Temple's bound with a proved gap for a 10-site piece of the square lattice in the Hubbard model

The sites, with one orbital each, lie on a square grid:

 1   2   3   4
 5   6   7   8
     9  10

The 13 nearest-neighbour bonds are 1–2–3–4, 5–6–7–8, 9–10, 1–5, 2–6, 3–7, 4–8, 6–9 and 7–10. The Hamiltonian is H = −t Σ hᵢⱼ + U Σ nᵢ↑nᵢ↓, where hᵢⱼ = Σσ (c†ᵢσ cⱼσ + h.c.) hops along a bond. Here t = 1 and U = 6, so energies are in units of t.

With four electrons and total spin 1, this finite lattice model has 990 multiplets, with energies E₀ ≤ E₁ ≤ …. We bound E₀ from both sides, using only products of the Hamiltonian with vectors.

Bounds are rounded outwards: lower ones (including Temple's ρ) down, and upper ones (the mean energies) up. Differences and percentages come from the printed numbers.

Temple's inequality says that a state with mean energy m and variance σ² gives E₀ ≥ m − σ²/(ρ − m), provided that m < ρ ≤ E₁. It follows from ⟨(H − E₀)(H − ρ)⟩ ≥ 0. A Ritz value for E₁ is an upper bound, so it can't serve as ρ. But the repulsion is positive, so no level Eⱼ falls as U grows, and at U = 0 all are known. The one-electron levels are ±2.84483, ±1.67641, ±1.37363, ±0.45794 and 0 (twice). Listing their occupations from the lowest up, the free triplets begin:

level | occupations | energy
E₀ | 211 | −8.73970
E₁ | 2101 | −7.82401
E₂ | 121 | −7.57128
E₃ | 2011 | −7.52123
E₄–E₅ | 21001, 210001 | −7.36607

The free E₁ gives ρ = −7.825, but at U = 6 the best trial state has m = −7.770947, which is above it. So start from E₄ ≥ −7.367 and raise U in steps, with the start and the steps planned from the numerical low spectrum up to the final U. Eⱼ ≥ x means that at most j levels lie below x, so finding i of them in a window under x leaves at most j − i below the window, there and at all larger U. Residuals verify each value to 10⁻⁴ (0.01 s in all, without the planning).

U | known | eigenvalues found below that | conclusion
0.5 | E₄ ≥ −7.367 | −7.3741, −7.4472 | E₂ ≥ −7.448
1.45 | E₂ ≥ −7.448 | −7.4610 | E₁ ≥ −7.462

So ρ = −7.462 is valid at U = 6, whereas such a chain from E₂ or E₃ is estimated to end near −7.58 or −7.55. The trial states are Lanczos vectors grown from the free ground triplet, which has Σ⟨nᵢ↑nᵢ↓⟩ = 2×0.0133 + 2×0.0407 + 2×0.0129 + 2×0.0689 + 2×0.0197 = 0.3110, and so m ≈ −8.73970 + 6×0.3110. The tridiagonal matrix begins with −6.87, 1.93, −0.34, 1.51, 0.30 on its diagonal and 2.78, 2.47, 3.59, 3.79 beside it. Lehmann's bound is Temple's for the vector of the same Krylov space that makes it highest. Widths are shares of the 0.898 that m gains in all.

Lanczos steps | m ≥ E₀ | σ² | ρ − m | Temple | width | Lehmann | width
0 | −6.873 | 7.71 | −0.589 | no bound | – | no bound | –
1 | −7.6767 | 0.470 | 0.2147 | −9.87 | 244% | −9.78 | 234%
2 | −7.745 | 0.127 | 0.283 | −8.20 | 51% | −8.10 | 40%
3 | −7.762 | 0.0330 | 0.300 | −7.88 | 13% | −7.844 | 9.1%
4 | −7.767 | 0.0129 | 0.305 | −7.810 | 4.8% | −7.795 | 3.1%
6 | −7.7701 | 0.00267 | 0.3081 | −7.7788 | 0.97% | −7.7743 | 0.47%
8 | −7.7707 | 0.000856 | 0.3087 | −7.7735 | 0.31% | −7.7719 | 0.13%
10 | −7.770902 | 0.000179 | 0.308902 | −7.77149 | 0.065% | −7.77119 | 0.032%
12 | −7.770940 | 0.000033 | 0.308940 | −7.77105 | 0.012% | −7.770997 | 0.0063%
15 | −7.770947 | 0.0000020 | 0.308947 | −7.770954 | 0.00078% | −7.770951 | 0.00045%

Taking E₀ ≈ −7.770947, after two steps the upper bound is off by 0.026 and Temple's by 0.43. The inequality allows the admixed states to sit at ρ, 0.309 above E₀, while their typical excitation energy σ²/(m − E₀) is 0.127/0.026 ≈ 4.9. The numerical E₁ ≈ −6.965 in place of ρ would narrow Temple's last bracket by a factor of 2.61. Temple's last bound is −7.770954, and Lehmann's best gives −7.770951 ≤ E₀ ≤ −7.770947. This triplet is nondegenerate, with the next at least 0.308947 higher.